A local average in the hard-core lattice gas on a three-dimensional net with coordination 4

The infinite net has sites A, B, C and D in each cell (x,y,z). The bonds are A–B, A–C, A–D(0,0,−1), A–D(1,0,−1), B–C(0,−1,0), B–C(1,−1,0), B–D, C–D and their translates, where a bare letter means cell 0. Each site holds n = 0 or 1 particles. The Boltzmann weight has a factor (1 − nᵢnⱼ) for each bond and (1/2)^nᵢ for each site. Bound ⟨nᵢ⟩ on site C, averaged over the lattice's symmetries, in any periodic Gibbs state.

Bounds are rounded outwards (lower ones down, upper ones up), and the gaps between them come from the printed numbers.

Averaging over lattice symmetries keeps a state Gibbs. In a Gibbs state any finite set of free sites has Boltzmann probabilities given its boundary (the Dobrushin–Lanford–Ruelle equations), but the boundary's distribution is unknown. So any quantity's average lies between its least and greatest conditional mean, and terms that average to zero by symmetry may be added to it first. The tables give these conditional means, with one boundary state for each distinct row of means, and in each ⟨X⟩ is the wanted average. Boundary states that break an exclusion, or leave the free sites no allowed state, cannot occur and are left out.

Let site 0 = A be free, with the boundary 1 = B, 2 = C, 3 = D(0,0,−1), 4 = D(1,0,−1). Take X = n₀ and Y = (n₁ + n₂ + n₃ + n₄)/4. By symmetry ⟨X⟩ = ⟨Y⟩.
boundary | odds 0:1 | X | Y | X − (4/7)(X − Y) | X − (1/4)(X − Y)
0000 | 2:1 | 1/3 | 0 | 1/7 | 1/4
0001 | 1:0 | 0 | 1/4 | 1/7 | 0.063
0011 | 1:0 | 0 | 1/2 | 0.286 | 0.125
0111 | 1:0 | 0 | 3/4 | 0.429 | 0.188
1111 | 1:0 | 0 | 1 | 0.571 | 1/4
X − (4/7)(X − Y) is least at 0000 and 0001, so ⟨X⟩ ≥ 1/7. X − (1/4)(X − Y) is greatest at 0000 and 1111, so ⟨X⟩ ≤ 1/4.

Let sites 0 = A and 1 = B be free, with the boundary 2 = C, 3 = D(0,0,−1), 4 = D(1,0,−1), 5 = C(0,−1,0), 6 = C(1,−1,0), 7 = D. Take X = (n₀ + n₁)/2, Y = (n₂ + n₃ + n₄ + n₅ + n₆ + n₇)/6, V = (n₀n₅ + n₀n₆ + n₁n₃ + n₁n₄)/4 and W = (n₂n₃ + n₂n₄ + n₅n₇ + n₆n₇)/4. By symmetry ⟨X⟩ = ⟨Y⟩ and ⟨V⟩ = ⟨W⟩.
boundary | odds 00:01:10 | X | Y | V | W | X − (3/7)(X − Y) − (2/7)(V − W) | X − (3/17)(X − Y) + (1/16)(V − W)
000000 | 2:1:1 | 1/4 | 0 | 0 | 0 | 1/7 | 0.206
000001 | 2:0:1 | 1/6 | 1/6 | 0 | 0 | 0.167 | 0.167
000010 | 2:0:1 | 1/6 | 1/6 | 1/12 | 0 | 1/7 | 0.172
000011 | 2:0:1 | 1/6 | 1/3 | 1/12 | 1/4 | 0.286 | 0.186
000110 | 2:0:1 | 1/6 | 1/3 | 1/6 | 0 | 0.190 | 337/1632
000111 | 2:0:1 | 1/6 | 1/2 | 1/6 | 1/2 | 0.405 | 0.205
001001 | 1:0:0 | 0 | 1/3 | 0 | 0 | 1/7 | 0.059
001011 | 1:0:0 | 0 | 1/2 | 0 | 1/4 | 0.286 | 0.073
001110 | 1:0:0 | 0 | 1/2 | 0 | 0 | 0.214 | 0.088
001111 | 1:0:0 | 0 | 2/3 | 0 | 1/2 | 0.429 | 0.086
011011 | 1:0:0 | 0 | 2/3 | 0 | 1/4 | 0.357 | 0.102
011110 | 1:0:0 | 0 | 2/3 | 0 | 0 | 0.286 | 0.118
011111 | 1:0:0 | 0 | 5/6 | 0 | 1/2 | 0.500 | 0.116
X − (3/7)(X − Y) − (2/7)(V − W) is least at 000000, 000010 and 001001, so ⟨X⟩ ≥ 1/7. X − (3/17)(X − Y) + (1/16)(V − W) is greatest at 000110, so ⟨X⟩ ≤ 337/1632.

Let sites 0 = A, 1 = B and 2 = C be free, with the boundary 3 = D(0,0,−1), 4 = D(1,0,−1), 5 = C(0,−1,0), 6 = C(1,−1,0), 7 = D, 8 = B(0,1,0), 9 = B(−1,1,0). Take X = n₀, Y = (n₃ + n₄)/2 and V = (n₁ + n₂)/2. By symmetry ⟨X⟩ = ⟨Y⟩ and ⟨V⟩ = ⟨Y⟩.
boundary | odds 000:001:010:011:100 | X | Y | V | X − (13/25)(X − Y) + (2/9)(V − Y) | X − (19/46)(X − Y) + (15/46)(V − Y)
0000000 | 4:2:2:1:2 | 2/11 | 0 | 3/11 | 0.148 | 9/46
0000001 | 2:0:1:0:1 | 1/4 | 0 | 1/8 | 133/900 | 0.188
0000100 | 2:0:0:0:1 | 1/3 | 0 | 0 | 0.160 | 9/46
0100000 | 4:2:2:1:0 | 0 | 1/2 | 1/3 | 0.223 | 0.152
0100001 | 2:0:1:0:0 | 0 | 1/2 | 1/6 | 0.186 | 0.098
0100100 | 1:0:0:0:0 | 0 | 1/2 | 0 | 0.149 | 0.043
1100000 | 4:2:2:1:0 | 0 | 1 | 1/3 | 0.372 | 9/46
1100001 | 2:0:1:0:0 | 0 | 1 | 1/6 | 0.335 | 0.141
1100100 | 1:0:0:0:0 | 0 | 1 | 0 | 0.298 | 0.087
X − (13/25)(X − Y) + (2/9)(V − Y) is least at 0000001, so ⟨X⟩ ≥ 133/900. X − (19/46)(X − Y) + (15/46)(V − Y) is greatest at 0000000, 0000100 and 1100000, so ⟨X⟩ ≤ 9/46.

Using every such identity gives a linear program for the boundary states' probabilities. Each row below adds one set of free sites, which replaces any that it contains. Gaps are relative to |⟨nᵢ⟩|, which is 0.172 at the last row's midpoint.
region added | unknowns | ⟨nᵢ⟩ ≥ | ⟨nᵢ⟩ ≤ | gap | time
each single site | 9 | 0.142 | 0.250 | 63% | 0.01 s
A, B | 17 | 0.142 | 0.196 | 31% | <0.01 s
D(0,0,−1), A | 41 | 0.142 | 0.185 | 25% | 0.02 s
A, B, C | 72 | 0.149 | 0.185 | 21% | 0.03 s
D(1,0,−1), A, A(1,0,0) | 132 | 0.156 | 0.185 | 17% | 0.04 s
A, B, C, D | 118 | 0.156 | 0.185 | 17% | 0.03 s
A, B, C, D, A(0,0,1) | 660 | 0.165 | 0.178 | 7.6% | 0.6 s
D(0,0,−1), A, B, C, D, A(0,0,1) | 1,204 | 0.166 | 0.178 | 7.0% | 1 s

In row 6, the range is [0.000, 0.215] from one region and its own symmetries alone, [0.149, 0.196] with identities between single sites and [0.156, 0.185] with those between pairs. With the weight (1/2)^(nᵢ) changed to w^(nᵢ), row 6 gives [0.103, 0.110] at w = 1/5, [0.132, 0.149] at w = 1/3, [0.172, 0.214] at w = 2/3 and [0.182, 0.234] at w = 4/5.